A four-state model of the double occupancy of S4 in thiourea, bounded by hand

Thiourea, CH₄N₂S, is the planar all-trans zigzag NH₂–C(S)–NH₂, numbered 1 to 3 in that order, with S4 on C2. Its chain bonds lie in the yz plane at ±30° to +y, with the even atoms towards +z, and all its angles are 120°. Its bonds, and their symmetric copies, are N1–C2 = 1.35, C2–S4 = 1.68 and N–H = 1.01 Å. Take the Coulomb Hamiltonian Ĥ of 6 π electrons (34 more are frozen) in 4 orbitals: π₁² π₂² π₃² of Hartree–Fock (RHF) in cc-pVDZ, and the virtual π combination closest to the STO-3G space. A is the double occupancy of S4, n↑n↓ in its atomic π orbital. Atomic orbitals are the valence STO-3G functions, projected on the active orbitals and Löwdin-orthogonalized.

Keep only the RHF determinant Φ and the normalized parts π₁² → π₄² of ĤΦ, π₃ → π₄ of AΦ and π₃² → π₄² of ĤΦ. In that order, rounding defines a finite model. With rows separated by semicolons, the energy above Φ's, in 0.01 Eh, is
H = [0, 8, 0, 5; 8, 110, 4, 3; 0, 4, 35, −14; 5, 3, −14, 86],
and A = 0.7298 + 0.01B, with
B = [0, 1, 42, 12; 1, 19, −2, 3; 42, −2, −45, 9; 12, 3, 9, −70].
Enclose ⟨B⟩ in the lowest eigenvector ψ of H, whose eigenvalue is E₀. Bounds are rounded outwards.

The bounds on s² and 2sΔ, and the second proof's energy U, are rounded up before they are used. Widths and the percentage come from the printed numbers.

Without its first row and column, H has Gershgorin discs that start at 110 − 4 − 3 = 103, 35 − 4 − 14 = 17 and 86 − 3 − 14 = 69. By interlacing, its second eigenvalue is at least β = 17. The discs of B give −98 ≤ B ≤ 55. A trial vector with mean energy U and variance σ² is within an angle of ψ whose sine s obeys s² ≤ σ²/(σ² + (β − U)²). If B has mean b and variance Δ² in it, splitting ψ along and across it gives b − 2sΔ − s²(b + 98) ≤ ⟨B⟩ ≤ b + 2sΔ + s²(55 − b).

Φ itself has U = b = 0, σ² = 8² + 5² = 89 and Δ² = 1² + 42² + 12² = 1909. So s² ≤ 89/(89 + 17²) ≈ 0.236, 2sΔ ≤ 42.5, and ⟨B⟩ lies in [−66, 56].

First-order perturbation theory gives (1, −8/110, 0/35, −5/86), and 20 times that rounds to v = (20, −1, 0, −1). Then v·v = 402, Hv = (−13, 47, 10, 11) and Bv = (−13, −2, 833, 307), so U = −318/402 ≈ −0.79104, σ² = 2599/402 − U² ≈ 5.8394, b = −565/402 ≈ −1.405 and Δ² = 788311/402 − b² ≈ 1959. So s² ≤ 5.8394/(5.8394 + 17.791²) ≈ 0.0182, 2sΔ ≤ 12.0, and ⟨B⟩ lies in [−16, 12].

Correcting each entry but the first by its residual over H_ii − U gives (20, −1 − 46.2/110.8, −10/35.8, −1 − 10.2/86.8), and 5 times that rounds to v = (100, −7, −1, −6). Then v·v = 10086, Hv = (−86, 8, 21, −23) and Bv = (−121, −49, 4205, 1590), so U = −8539/10086 ≈ −0.846619, σ² = 8430/10086 − U² ≈ 0.11905, b = −25502/10086 ≈ −2.528 and Δ² = 20227167/10086 − b² ≈ 1999. So s² ≤ 0.11905/(0.11905 + 17.847²) ≈ 0.000374, 2sΔ ≤ 1.73, and ⟨B⟩ lies in [−4.3, −0.7].

A second proof needs no gap. If H + λB − L is positive, its mean in ψ gives λ⟨B⟩ ≥ L − E₀ ≥ L − U, with U = −0.8466 from the last v. Each L is just under the lowest eigenvalue of H + λB, found numerically, at the best of 12 round λ of each sign. For λ = 0.005 and L = −0.8641 that matrix is [0.8641, 8.005, 0.21, 5.06; 8.005, 110.9591, 3.99, 3.015; 0.21, 3.99, 35.6391, −13.955; 5.06, 3.015, −13.955, 86.5141]. Eliminating from the last row up, exactly but shown rounded, leaves [0.56815, 7.82866, 1.02619; 7.82866, 110.85403, 4.47633; 1.02619, 4.47633, 33.38811], then [0.53661, 7.69108; 7.69108, 110.25389], and finally 0.53661 − 7.69108²/110.25389 ≈ 0.0001. All pivots are positive, so ⟨B⟩ ≥ (−0.8641 + 0.8466)/0.005 = −3.5.

For λ = −0.005 and L = −0.8357 that matrix is [0.8357, 7.995, −0.21, 4.94; 7.995, 110.7407, 4.01, 2.985; −0.21, 4.01, 36.0607, −14.045; 4.94, 2.985, −14.045, 87.1857]. Eliminating from the last row up, exactly but shown rounded, leaves [0.5558, 7.82587, 0.5858; 7.82587, 110.6385, 4.49086; 0.5858, 4.49086, 33.79815], then [0.54564, 7.74803; 7.74803, 110.04179], and finally 0.54564 − 7.74803²/110.04179 ≈ 0.0001. All pivots are positive, so ⟨B⟩ ≤ (−0.8357 + 0.8466)/(−0.005) = −2.18.

The second proof's interval is 2.7 times narrower than the first proof's best. Together they put ⟨B⟩ in [−3.5, −2.18], and this model's ⟨A⟩ in [0.6948, 0.708]. Diagonalization (uncertified) gives E₀ = −0.8482, a second eigenvalue of 31.2 against β = 17, and ⟨B⟩ = −2.839, of whose size the width is 46%. With all ¹A₁ states of these orbitals, ⟨A⟩ would be 0.697; the bounds cover neither the truncation nor the rounding.